Proving the ground-state spin of a seven-site cluster with 16 bonds as the repulsion varies

The seven sites have one orbital each, and the 16 bonds are 1–2–…–7, 1–3, 1–4, 1–5, 1–6, 1–7, 2–4, 2–5, 2–6, 2–7 and 3–7. The Hamiltonian is H = −t Σ hᵢⱼ + U Σ nᵢ↑nᵢ↓ + V Σ (nᵢ − 1)(nⱼ − 1), where hᵢⱼ = Σσ (c†ᵢσ cⱼσ + h.c.) hops along a bond. Here t = −1 and V = 3 on the bonds, so energies are in units of |t|.

E(S) is the finite model's lowest energy with four electrons and total spin S. Which spin is lowest at each point of 4 ≤ U ≤ 12?

Lower bounds are rounded down, intervals where the spin is proved are rounded inwards, and those that contain a crossing outwards. Percentages come from the printed intervals.

The one-electron levels are −1.702, −1.618 (twice), −1, 0.618 (twice) and 4.702, so four free electrons leave an open shell, with two in the two orbitals at −1.618. Values on a grid prove nothing in between, but each E is a minimum of functions linear in U, and so is concave. It therefore lies above the chord through any two lower bounds, between their points, and below the straight line ⟨H(U)⟩ of any one trial state, whose slope is that state's number of doubly occupied sites. The lower bounds below come from verified Cholesky factorizations (the numbers of multiplets are 196 for S = 0 and 35 for S = 2; 0.2 s in all), and the lines from the lowest state at each point, rounded upwards.

U | E(0) ≥ | line above E(0) | E(2) ≥ | line above E(2) | other spins ≥
4 | −6.7378 | −13.523 + 1.6964U | −1.1983 | −1.1982 | −3.1059
7.5 | −1.2334 | −11.837 + 1.4139U | −1.1983 | −1.1982 | −1.1405
7.55 | −1.1628 | −11.7926 + 1.408U | −1.1983 | −1.1982 | −1.1389
8 | −1.0403 | −1.3848 + 0.0431U | −1.1983 | −1.1982 | −1.1255
12 | −0.9158 | −1.1851 + 0.0225U | −1.1983 | −1.1982 | −1.0485

The lines above E(0) from U = 4 and 7.5 meet at U ≈ 5.96814, at a height of −3.3986. The nearest rival chord, under the other spins, is at −2.0007 there and clears both ends too, so S = 0 on that whole interval. Between U = 7.5 and 7.55, the chord under E(2) minus the line −11.837 + 1.4139U above E(0) goes from 0.03445 to −0.036245, which gives S = 0 from 7.5 up to 7.52436. Between U = 7.55 and 7.5, the chord under E(0) minus the line −1.1982 above E(2) goes from 0.0354 to −0.0352, which gives S = 2 from 7.55 down to 7.52493. The points were chosen one at a time, each near the middle of a long stretch that was still open. Using every interval's chords and the lines from its two ends, they decide this much:

point added | proved | share of the range left open
4 and 12 | S = 0 on (4, 6.52); S = 2 on (11.62, 12) | 64%
8 | S = 0 on (4, 7.02); S = 2 on (7.89, 12) | 11%
7.5 | S = 0 on (4, 7.52); S = 2 on (7.6, 12) | 1.0%
7.55 | S = 0 on (4, 7.52436); S = 2 on (7.52493, 12) | 0.0071%

The singlet and the quintet cross somewhere in 7.52436 ≤ U ≤ 7.52493. At U = 7.5 their lines' slopes are 1.4139 and 0, so raising U favours the quintet.